Sums of squares for the XY Kondo necklace

Each cell n ∈ ℤ has two spins ½, with Pauli matrices (Xₙ, Yₙ, Zₙ) and (X′ₙ, Y′ₙ, Z′ₙ), and

H = Σₙ [XₙXₙ₊₁ + YₙYₙ₊₁ + 2 (XₙX′ₙ + YₙY′ₙ + ZₙZ′ₙ)].

Bound the ground-state energy per cell, e, by writing H as a constant plus squares.

Bounds are rounded outwards (lower ones down, upper ones up), but values after ≈ are rounded to the nearest. Gaps come from the printed numbers.

Term by term, e ≥ −8. Anticommuting terms do better: (X₁X₂ + Y₂Y₃ + 2Z₂Z′₂)² = 6, which leaves 2X₁X′₁ and 2Y₁Y′₁, so e ≥ −√6 − 2 − 2 ≥ −6.450.

A square A†A has a nonnegative mean, and a Pauli string's lies in [−1, 1]. Write ≃ for equality once summed over translates.
A = 5 + 5Y₁Y′₁ + X₁X₂ has A†A = 51 + 50Y₁Y′₁ + 10X₁X₂.
B = 12 + 10Z₂Z′₂ + 3X₁X₂ + 5Y₂Y₃ has B†B = 278 + 240Z₂Z′₂ + 72X₁X₂ + 120Y₂Y₃ ≃ 278 + 240Z₁Z′₁ + 72X₁X₂ + 120Y₁Y₂.
The summand of H is then ≃ (1/25) A†A + (1/120) B†B − 1307/300 + 2 X₁X′₁, so e ≥ −1307/300 − 2 = −1907/300 ≈ −6.3567.

A better choice:
C = 1 + X₁X′₁ + Y₁Y′₁ − Z₁Z′₁ has C†C = 4 + 4X₁X′₁ + 4Y₁Y′₁ − 4Z₁Z′₁.
D = 4 + 4Z₂Z′₂ + X₁X₂ + Y₂Y₃ has D†D = 34 + 32Z₂Z′₂ + 8X₁X₂ + 8Y₂Y₃ ≃ 34 + 32Z₁Z′₁ + 8X₁X₂ + 8Y₁Y₂.
The summand of H is then ≃ 0.5 C†C + 0.125 D†D − 6.25, so e ≥ −6.25.

Matrix-product states of bond dimension χ give e ≤ −6.063 (χ = 2) and −6.1249 (χ = 4 to 32). From its unrounded means, the best has ⟨C†C⟩ = 0.0018 and ⟨D†D⟩ = 0.99. With their weights these contribute 0.001 + 0.124 = 0.125, which up to rounding is its excess over −6.25. The best product state found has −3.0000, which puts the correlation energy at about 3.1249. Gaps to −6.1249 below are fractions of that.

A semidefinite program finds the best squares built from all strings, of limited length, in a window of sites (ordered 1, 1′, 2, …), with leftover terms of H bounded by their size:

most factors | most sites spanned | window | strings | e ≥ | gap | time
1 | 1 | 4 | 13 | −8 | 60% | 0.01 s
1 | 1 | 12 | 37 | −8 | 60% | 0.02 s
2 | 2 | 4 | 40 | −6.250 | 4.0% | 0.01 s
2 | 2 | 10 | 112 | −6.1282 | 0.11% | 0.07 s
2 | 3 | 6 | 100 | −6.142 | 0.55% | 0.05 s
3 | 3 | 4 | 112 | −6.250 | 4.0% | 0.03 s
3 | 3 | 6 | 208 | −6.140 | 0.48% | 0.2 s
2 | 3 | 10 | 184 | −6.1268 | 0.061% | 0.4 s
3 | 3 | 8 | 304 | −6.1273 | 0.077% | 2 s
3 | 4 | 6 | 397 | −6.140 | 0.48% | 0.6 s
4 | 4 | 6 | 640 | −6.140 | 0.48% | 2 s

So −6.1268 ≤ e ≤ −6.1249. The lower bound comes from the row (2, 3, 10), by a separate certificate that is not printed. The row (2, 2, 10) falls from −6.1282 to −6.178 when the squares may not use Xₙ anywhere, −6.178 without Yₙ, −6.149 without ZₙX′ₙ, −6.149 without ZₙY′ₙ, −6.1297 without YₙZ′ₙ, −6.1297 without XₙZ′ₙ, −6.1295 without X′ₙ and −6.1295 without Y′ₙ. Other strings, which it uses no more than these, were not tested.

uncertified mean | best row's optimum | trial state
XₙXₙ₊₁ | −0.129 | −0.125
YₙYₙ₊₁ | −0.129 | −0.125
XₙX′ₙ | −0.984 | −0.984
YₙY′ₙ | −0.984 | −0.984
ZₙZ′ₙ | −0.968 | −0.969